A two-dimensional donor in a magnetic field, with a flux line: moment bounds

In effective atomic units H = ½(p + A)² − 1/r in the continuum plane, with A_φ = 2r + 0.5/r and no spin. Enclose E, the lowest level that goes as e^(imφ) with m = −2 and vanishes at the origin.

Bounds are rounded outwards (lower ones down, upper ones up). Gaps and percentages come from the printed numbers.

The radial potential is 1.125/r² − 1/r − 3 + 2r². Without the charge, the lowest radial function is g = r^(3/2) exp(−r²), at 2. Write E = 2 − b. Then b > 0, and dropping the r² term gives b ≤ 5.125.

The true radial function ψ is positive, so μⱼ = ∫rʲgψ dr are moments of a positive measure. Testing the equation against rʲg gives (b + 2j)μⱼ₊₁ = μⱼ + ½j(j + 3)μⱼ₋₁. From μ₀ = 1,
  μ₁ = 1/b
  μ₂ = (μ₁ + 2μ₀)/(b + 2) = (1 + 2b)/[b(2 + b)]
  μ₃ = (μ₂ + 5μ₁)/(b + 4) = (11 + 7b)/[b(2 + b)(4 + b)]
  μ₄ = (μ₃ + 9μ₂)/(b + 6) = (47 + 88b + 18b²)/[b(2 + b)(4 + b)(6 + b)]
  μ₅ = (μ₄ + 14μ₃)/(b + 8) = (971 + 830b + 116b²)/[b(2 + b)(4 + b)(6 + b)(8 + b)]
  μ₆ = (μ₅ + 20μ₄)/(b + 10) = (8491 + 15850b + 4756b² + 360b³)/[b(2 + b)(4 + b)(6 + b)(8 + b)(10 + b)]

So every Hankel determinant of the moments is positive. Each is cleared of positive factors here, and solved within the interval left so far.
  μ₀μ₂ − μ₁²: −1 + b² > 0, so b ≥ 1.0000.
  μ₁μ₃ − μ₂²: 18 + 8b − 13b² − 4b³ > 0, so b ≤ 1.2472.
  3×3, from μ₀ to μ₄: 208 − 312b − 892b² − 32b³ + 564b⁴ + 247b⁵ + 28b⁶ > 0, so b ≥ 1.0939.
  3×3, from μ₁ to μ₅: 93296 + 161800b + 37420b² − 92360b³ − 86954b⁴ − 31195b⁵ − 4935b⁶ − 284b⁷ > 0, so b ≤ 1.1081.
  4×4, from μ₀ to μ₆: 69431552 + 203386112b + 96946752b² − 245742528b³ − 315560592b⁴ − 62445056b⁵ + 110047672b⁶ + 95023504b⁷ + 36199712b⁸ + 7786764b⁹ + 972333b¹⁰ + 65628b¹¹ + 1848b¹² > 0, so b ≥ 1.1010.

To illustrate, take b a little off the final result. At b = 1.09, μ₁ to μ₄ are 0.917431, 0.944152, 1.08670 and 1.35177, and the matrix from μ₀ has pivots 1.00, 0.102 and −0.014. At b = 1.11, μ₁ to μ₅ are 0.900901, 0.932766, 1.06405, 1.33037 and 1.78123, and the matrix from μ₁ has pivots 0.901, 0.0983 and −0.0076. So both are excluded.

Exact root isolation continues this, with abs(b) taken at the last upper bound:
last moment | degree in b | b ≥ | b ≤ | gap/abs(b) | seconds
μ₂ | 2 | 1.0 | 5.2 | 3.8 | <0.001
μ₃ | 3 | 1.00 | 1.25 | 0.23 | 0.001
μ₄ | 6 | 1.09 | 1.25 | 0.15 | 0.003
μ₅ | 7 | 1.093 | 1.109 | 0.015 | 0.002
μ₆ | 12 | 1.1010 | 1.1081 | 0.0064 | 0.007
μ₇ | 14 | 1.10106 | 1.10200 | 8.5e-4 | 0.007
μ₈ | 20 | 1.10158 | 1.10200 | 3.8e-4 | 0.01
μ₉ | 22 | 1.101588 | 1.101654 | 6.0e-5 | 0.01
μ₁₀ | 30 | 1.101627 | 1.101654 | 2.5e-5 | 0.04
μ₁₁ | 33 | 1.1016270 | 1.1016317 | 4.3e-6 | 0.03
μ₁₂ | 42 | 1.1016298 | 1.1016317 | 1.7e-6 | 0.1
μ₁₃ | 45 | 1.10162987 | 1.10163021 | 3.1e-7 | 0.1
So 0.89836979 ≤ E ≤ 0.89837013. First-order theory gives b ≈ √2·Γ(2)/Γ(5/2) ≈ 1.0638, which understates the binding by 3.4%.